A ±J spin glass on the ruby lattice, repeating every 24 sites

The infinite ruby lattice has sites (−1,−1), (2,−1), (1,1), (3,1), (−1,2), (1,3), repeated with periods (5,0) and (0,5), with metric R² = x² + xy + y². Spins σ = ±1 have H = −Σ J σσ′, with bonds on the pairs at R² = 3 and those at 4. The couplings have periods (10,0) and (0,10). A cell's sites are a (−1,−1), b (2,−1), c (4,−1), d (7,−1), e (1,1), f (3,1), g (6,1), h (8,1), i (−1,2), j (4,2), k (1,3), l (6,3), m (−1,4), n (2,4), o (4,4), p (7,4), q (1,6), r (3,6), s (6,6), t (8,6), u (−1,7), v (4,7), w (1,8), x (6,8). Two letters name a bond, which may cross into the next cell. Unless listed, J = 1.

Sample 1: J = −1 on dx, gl, jo, no.
Sample 2: J = −1 on ah, dx, fk, gh, jn, qw, sx.
Sample 3: J = −1 on ad, bw, du, ip, qw, rw.
Sample 4: J = −1 on au, aw, bw, dg, du, dx, fj, gh, gj, hl, lo, mp, nq, tu, tx.

Bound each sample's ground-state energy per cell, E₀, over all configurations of the infinite lattice.

Per cell, E = −S + 2W, where S is the sum of the strengths |J|, and W is that sum over the broken (positive) terms. A loop with a negative product of J is frustrated: it must break a bond. If such loops are weighted so that those through each term add to at most its strength, their total weight is at most W. Those tried here repeat no letter, and loops must close in the infinite lattice.

Sample 1 has S = 48. Its shortest candidate has 3 terms (ghl), and the best weights give W ≥ 1. Breaking gh in every cell would pay for it, but gives dutx no break. Allowing up to 4, 5, 6, 7 terms (3, 10, 16, 27 candidates) gives 3, 7/2, 7/2, 4.
The certificate puts weight 1 on dutx, norq, ghloj, adglpih. So E₀ ≥ −48 + 2·4 = −40.
Setting σ = +1 on the whole cell breaks dx, gl, jo, no, so W = 4 and E₀ = −40. The shortest loops proved 25% of W.

Sample 2 has S = 48. Its shortest candidates have 3 terms (efk, ghl, jno, qrw, stx), and the best weights give W ≥ 5. Breaking ef, gh, jn, qr, st in every cell would pay for these, but gives auqw no break. Allowing up to 4, 5, 6 terms (8, 23, 31 candidates) gives 6, 13/2, 7.
The certificate puts weight 1 on efk, ghl, jno, qrw, cvsx, dutx, ahiebw. So E₀ ≥ −48 + 2·7 = −34.
Setting σ = +1 on the whole cell breaks ah, dx, fk, gh, jn, qw, sx, so W = 7 and E₀ = −34. The shortest loops proved 71% of W. A ground state can break terms with spare strength only at zero density, and here these are ad, au, bc, bv, cf, dg, fj, gj, im, ip, km, kn, lo, lp, mp, mt, nq, or, ps, qu, rv, st.

Sample 3 has S = 48. Its shortest candidate has 3 terms (imp), and the best weights give W ≥ 1. Breaking im in every cell would pay for it, but gives adgh no break. Allowing up to 4 terms (5 candidates) gives 4.
The certificate puts weight 1 on imp, adgh, auqw, dutx. So E₀ ≥ −48 + 2·4 = −40.
Setting σ = +1 only on d, w breaks aw, dg, dx, ip, so W = 4 and E₀ = −40. The shortest loops proved 25% of W.

Sample 4 has S = 48. Its shortest candidates have 3 terms (imp, stx), and the best weights give W ≥ 2. Breaking im, st in every cell would pay for these, but gives bvrw no break. Allowing up to 4 terms (7 candidates) gives 5.
The certificate puts weight 1 on imp, stx, bvrw, fjnk, norq. So E₀ ≥ −48 + 2·5 = −38.
Setting σ = +1 only on d, h, j, o, q, r, t, u, w, and reversing all spins with each step of (10,0), breaks ip, jn, no, rv, st, so W = 5 and E₀ = −38. The shortest loops proved 40% of W.

All this took 0.3 s, with the cell's loops already listed.